The order of the low levels of LiHeH₂⁵⁺ (line with spacings R, 2R and R, R = 1.25 bohr)

Two electrons move in the continuum around fixed nuclei: H(1), Li, He and H(2) lie on a line in that order, with spacings R, 2R and R, where R = 1.25. In atomic units Ĥ = h₁ + h₂ + 1/r₁₂, with h = −∇²/2 − 1/r_H(1) − 3/r_Li − 2/r_He − 1/r_H(2). Energies omit the nuclear repulsion, 2/1.25 + 3/1.25 + 6/2.5 + 2/3.75 + 3/3.75 + 1/5 ≈ 7.933. The point group is C∞v, of whose rotations about the z axis only multiples of 45° are used to sort the states. Levels are numbered 1¹Σ⁺, 2¹Σ⁺, … in each sector. How much of their order can be proved?

Bounds are rounded outwards (lower ones down, upper ones up). Gaps come from the printed numbers.

The states of h below −1.16 are counted by the eigenvalues above 1 of its Birman–Schwinger kernel. Expanding that in 2024 Sturmians, with a bound on the rest, shows that eigenvalue number 27 is at most 0.99, so there are only 26: 10×σ + 5×π + 2×δ + φ. Gaussian orbitals |i⟩ approximate those, and 5×σ + 2×π more allow for correlation. Bounds on their residuals prove h ≥ Σ eᵢ|i⟩⟨i| − 1.16(1 − P), where P projects on all 35. These are the main ones used below, with their radius about the centre of charge, their mean inverse distance from each kind of centre (which shows where they sit) and their e:

orbital | √⟨r²⟩ | ⟨1/r_H(1)⟩ | ⟨1/r_Li⟩ | ⟨1/r_He⟩ | ⟨1/r_H(2)⟩ | e
1σ | 1.23 | 0.81 | 3.00 | 0.40 | 0.27 | −6.375
2σ | 1.66 | 0.27 | 0.41 | 2.00 | 0.82 | −4.271
3σ | 2.09 | 1.23 | 0.89 | 0.41 | 0.30 | −3.126
4σ | 2.04 | 0.58 | 0.81 | 0.58 | 0.55 | −2.784
1π | 1.8 | 0.57 | 0.83 | 0.42 | 0.28 | −2.726
5σ | 2.6 | 0.29 | 0.42 | 0.82 | 0.96 | −2.336
2π | 2.2 | 0.36 | 0.46 | 0.66 | 0.49 | −2.210

Without repulsion a configuration has its bare energy, the sum of its e. A state with an electron outside P is only known to lie above −6.375 − 1.16 = −7.535, a ceiling on every bound from these orbitals. Bazley's projection restores part of the repulsion: by Cauchy–Schwarz, 1/r₁₂ is at least the operator that is (Q r₁₂ Q)⁻¹ on a set Q of configurations and 0 elsewhere, so that replacement lowers every level. Here Q holds all 1225 products, and the true Ĥ in the same space gives upper bounds (45 s). Each gap is relative to the level's distance below the one-electron ion at −6.370.

level | leading configuration (uncertified) | its bare energy | lower | upper | gap
1¹Σ⁺ | (1σ)² 96% | −6.375 − 6.375 = −12.750 | −11.174 | −11.012 | 3.5%
1³Σ⁺ | 1σ 2σ over 99% | −6.375 − 4.271 = −10.646 | −10.250 | −10.241 | 0.23%
2¹Σ⁺ | 1σ 2σ 99% | −6.375 − 4.271 = −10.646 | −10.245 | −10.234 | 0.28%
2³Σ⁺ | 1σ 3σ 84% | −6.375 − 3.126 = −9.501 | −8.807 | −8.782 | 1.0%
3¹Σ⁺ | 1σ 3σ 65% | −6.375 − 3.126 = −9.501 | −8.746 | −8.709 | 1.6%
3³Σ⁺ | 1σ 4σ 78% | −6.375 − 2.784 = −9.159 | −8.620 | −8.598 | 0.99%
4¹Σ⁺ | 1σ 4σ 46% | −6.375 − 2.784 = −9.159 | −8.535 | −8.477 | 2.8%
1³Π | 1σ 1π 84% | −6.375 − 2.726 = −9.101 | −8.458 | −8.438 | 0.97%
1¹Π | 1σ 1π 72% | −6.375 − 2.726 = −9.101 | −8.423 | −8.394 | 1.4%
4³Σ⁺ | 1σ 5σ 85% | −6.375 − 2.336 = −8.711 | −8.320 | −8.301 | 0.98%
5¹Σ⁺ | 1σ 5σ 65% | −6.375 − 2.336 = −8.711 | −8.277 | −8.235 | 2.3%
2³Π | 1σ 2π 82% | −6.375 − 2.210 = −8.585 | −8.149 | −8.128 | 1.2%
2¹Π | 1σ 2π 70% | −6.375 − 2.210 = −8.585 | −8.120 | −8.084 | 2.1%

The same calculation puts every other level at −7.780 or above, so exactly 5·1 + 2·2 + 4·3 + 2·6 = 33 states lie lower, counting each level's spin and spatial degeneracy. The proved order is 1¹Σ⁺ < {1³Σ⁺, 2¹Σ⁺} < 2³Σ⁺ < 3¹Σ⁺ < 3³Σ⁺ < 4¹Σ⁺ < 1³Π < 1¹Π < 4³Σ⁺ < 5¹Σ⁺ < 2³Π < 2¹Π, with overlapping enclosures in braces.

Separate Temple–Lehmann bounds with correlated Gaussians narrow 1¹Σ⁺ to [−11.0244772, −11.0244418], 1³Σ⁺ to [−10.2422306, −10.2421777] and 1³Π to [−8.44343, −8.44126].

Where one configuration makes up at least half of both a triplet and a singlet of the same symmetry, the best of these enclosures test Hund's rule. The means are those of the pure configuration in each spin:

configuration | levels | ⟨r₁₂⟩ | ⟨1/r₁₂⟩ | singlet − triplet | lower level
1σ 2σ | 1³Σ⁺, 2¹Σ⁺ | 2.64, 2.63 | 0.404, 0.411 | [−0.0028223, 0.0082306] | undecided
1σ 3σ | 2³Σ⁺, 3¹Σ⁺ | 1.57, 1.45 | 0.766, 0.929 | [0.036, 0.098] | triplet
1σ 1π | 1³Π, 1¹Π | 1.64, 1.53 | 0.736, 0.864 | [0.01826, 0.04943] | triplet
1σ 5σ | 4³Σ⁺, 5¹Σ⁺ | 3.25, 3.24 | 0.380, 0.414 | [0.024, 0.085] | triplet
1σ 2π | 2³Π, 2¹Π | 2.72, 2.70 | 0.438, 0.462 | [0.008, 0.065] | triplet